A Landau-level droplet of six spin-polarized fermions at L = 48 with Gaussian repulsion: bounds from smaller clusters

Six spin-polarized fermions in the plane are restricted to one Landau level, with orbitals of angular momentum 0, 1, 2, … and total angular momentum L = 48, which leaves 1,729 states. A pair of relative angular momentum m (odd) has the energy V_m = (9/10)^m, as for a Gaussian potential in the lowest level. Bound the least interaction energy E.

Bounds are rounded outwards (lower ones down, upper ones up), the certificate's constant down, and the first term of each S(x) up. Gaps come from the printed numbers.

The energy is Σ V_m n_m, where n_m ≥ 0 is the mean number of pairs with that m, so conditions on the n_m bound it from below. The m of the 15 pairs sum to 6/2 times the part of L that isn't in the centre of mass, so Σ m n_m ≤ 6·48/2 = 144, a mean m ≤ 48/5. The optimum, on the convex hull of V_m, is n₉ = 10.5 and n₁₁ = 4.5, with V₉ ≈ 0.38742 and V₁₁ ≈ 0.31381, so E ≥ 10.5·0.38742 + 4.5·0.31381 → 5.48.

The guiding-centre structure factor at wave number √x is a mean square. Averaged over directions, that says S(x) = 3 exp(x/2) + Σ n_m L_m(x) ≥ 0, with Laguerre's L_m. With the first term rounded up, that optimum has S(0.4) ≈ 3.67 + 10.5·(−0.492) + 4.5·(−0.445) ≈ −3.5. Imposing it at 19 points up to x = 5 gives 6.19, at n₁ ≈ 2.72, n₇ ≈ 1.73, n₁₁ ≈ 3.99 and n₁₃ ≈ 6.56 (rounded afterwards). The rounded certificate is V_m ≥ 0.7614 − 0.0302 m + 0.245 L_m(0.3) + 0.00286 L_m(2) for m = 1, 3, …, 47, so E ≥ 15·0.7614 − 0.0302·144 − 0.245·3.49 − 0.00286·8.16 ≥ 6.19.

Clusters give another bound. Let e_k(M) be the least energy of k particles with angular momentum M. Any k of the six have the same energy per pair as the whole, and a mean internal M ≤ 48(k − 1)/5, so the lower convex hull of e_k over all M ≤ 48 bounds that energy. Only M near the mean are listed, but the hull also takes in the others, bounded by diagonalization or by the hull for k − 1.
k = 3, mean M ≤ 96/5: for M = 15 to 24, e₃ ≥ 1.3897, 1.3897, 1.3093, 1.1914, 1.1914, 1.1313, 1.0214, 1.0214, 0.9774, 0.8757. The hull rests on M = 18 and 21, so E ≥ (15/3)·[(3/5)·1.1914 + (2/5)·1.0214] ≥ 5.61.
k = 4, mean M ≤ 144/5: for M = 24 to 33, e₄ ≥ 2.8208, 2.7197, 2.5977, 2.5977, 2.5064, 2.4156, 2.3004, 2.3004, 2.2299, 2.1493. The hull rests on M = 26 and 30, so E ≥ (15/6)·[(3/10)·2.5977 + (7/10)·2.3004] ≥ 5.97.
k = 5, mean M ≤ 192/5: for M = 34 to 43, e₅ ≥ 4.5822, 4.448, 4.4194, 4.324, 4.2155, 4.1348, 4.0101, 3.9983, 3.9123, 3.8123. The hull rests on M = 35 and 40, so E ≥ (15/10)·[(8/25)·4.448 + (17/25)·4.0101] ≥ 6.22.

From above, the best single configuration, in the orbitals 3, 7, 8, 9, 10, 11, has n₁, n₃, …, n₁₅ ≈ 2.35, 1.28, 1.56, 1.46, 1.57, 1.73, 1.20, 1.28 and, from all its unrounded n_m, E ≤ 6.77. Diagonalization gives 1.44, 1.35, 1.96, 1.72, 1.60, 1.60, 1.56, 1.47 and E ≤ 6.42.
bound | largest matrix | E ≥ | gap/6.42 | time
pairs | 1 | 5.48 | 15% | –
pairs and S(x) | 1 | 6.19 | 3.6% | 10 ms
k = 3 | 48 | 5.61 | 13% | 20 ms
k = 4 | 511 | 5.97 | 7.0% | 0.3 s
k = 5 | 1469 | 6.22 | 3.1% | 2 s

For L = 45 to 50, the best of these methods, rerun at each L (reaching k = 5, 5, 5, 5, 4 and 4, with clusters capped at 1,600 states), put E in [6.54, 6.69], [6.43, 6.65], [6.33, 6.54], [6.22, 6.42], [6.10, 6.32], [6.01, 6.24].